Certified correlations of the spin-(5/2, ½, ½) Heisenberg chain with pendant triangles

Each cell n ∈ ℤ has spins aₙ, bₙ and cₙ of lengths 5/2, ½ and ½ (ħ = 1), and

H = Σₙ [−aₙ·aₙ₊₁ + 2 (aₙ·bₙ + aₙ·cₙ) + 0.25 bₙ·cₙ].

Bound the mean of O = aₙ·bₙ, averaged over n, in every ground state, and then other correlations.

Bounds are rounded outwards (lower ones down, upper ones up). Widths come from the printed bounds.

The spectrum of O runs from −1.75 to 1.25. A matrix-product state of bond dimension χ = 48 has energy at most U = −12.3594 per cell. A ground state of H is a trial state for H + tΣₙO, so if that operator's energy is at least L(t), then t⟨O⟩ ≥ L(t) − U.

For t = −2, that operator is the sum of the translates of

K = −a₁·a₂ + 2 a₁·c₁ + 0.25 b₁·c₁.

For total spin 5, with a₁ + b₁ and a₁ + b₁ + c₁ of lengths (2, 5/2), (3, 5/2) or (3, 7/2), the matrix is [[−85/24, −29√35/336, 5√14/14], [−29√35/336, −787/84, 5√10/14], [5√14/14, 5√10/14, 67/112]]. The lowest sectors of K begin at −4.280 for total spin 3, −9.459 for 4 and −9.569 for 5. So ⟨O⟩ ≤ (−9.569 + 12.3594)/(−2) ≤ −1.395.

Averaged over translations, any state's density matrix on the consecutive sites a₁, b₁, c₁, a₂, b₂, c₂, a₃, b₃ (written a₁…b₃) has equal marginals on its first and last five spins. Minimizing the energy over all such matrices, at round values of t picked with hindsight from the optimization below, gives:

t | L(t) | ⟨O⟩
−2 | −9.432 | ≤ −1.463
−1 | −10.814 | ≤ −1.545
−0.5 | −11.607 | ≤ −1.504
1 | −14.078 | ≥ −1.719
2 | −15.765 | ≥ −1.703
5 | −20.906 | ≥ −1.710

With t optimized for each side, and shown rounded, the interval closes as follows. Each row rests on separate certificates, which are not printed. At infinite t, H drops out, which leaves a bound on O alone, such as an end of its spectrum. Widths are fractions of the operator's spectral range.

best cluster tried of each length, by L(0) | L(0) | best t (lower, upper) | ⟨O⟩ | width | time
a₁…a₂ | −12.682 | ∞, −1.927 | −1.75 to −1.449 (valid, but perhaps not optimal) | 10% | 0.6 s
a₁…b₂ | −12.630 | 13, −1.95 | −1.742 to −1.449 | 9.8% | 0.2 s
a₁…c₂ | −12.555 | 8.0, −1.95 | −1.734 to −1.489 | 8.2% | 0.3 s
a₁…a₃ | −12.419 | 2.3, −1.15 | −1.703 to −1.547 | 5.2% | 0.8 s
a₁…b₃ | −12.419 | 2.33, −1.15 | −1.702 to −1.547 | 5.2% | 4 s

Without any U, a₁…b₃ allows −1.75 to 1.25; with U = −11.187 (χ = 1), −1.75 to −0.924; with U = −12.144 (χ = 2), −1.743 to −1.413; with U = −12.342 (χ = 4), −1.709 to −1.533.

The same method bounds other means. The last two columns, from the density matrix that gives L(0) and from the trial state, are uncertified.

operator | spectral range | proved on a₁…b₃ | width | at L(0) | trial state
aₙ·aₙ₊₁ | 15 | 5.685 to 6.105 | 2.8% | 5.930 | 5.855
aₙ·bₙ | 3 | −1.702 to −1.547 | 5.2% | −1.638 | −1.642
bₙ·cₙ | 1 | 0.2400 to 0.25 | 1.0% | 0.2500 | 0.2500
cₙ·aₙ₊₁ | 3 | −1.360 to −1.001 | 12% | −1.191 | −1.163
cₙ·bₙ₊₁ | 1 | 0.180 to 0.238 | 5.8% | 0.218 | 0.212
cₙ·aₙ₊₂ | 3 | −1.367 to −0.717 | 22% | −1.199 | −1.035
cₙ·bₙ₊₂ | 1 | 0.110 to 0.239 | 13% | 0.219 | 0.189
aₙ·aₙ₊₂ | 15 | 5.285 to 6.128 | 5.6% | 5.937 | 5.612

These averages over n have consequences. The spins aₙ and bₙ are entangled for at least some n, as −1.547 < −1.25, the limit for separable states. The term 0.25 bₙ·cₙ has a positive mean energy, at least 0.060.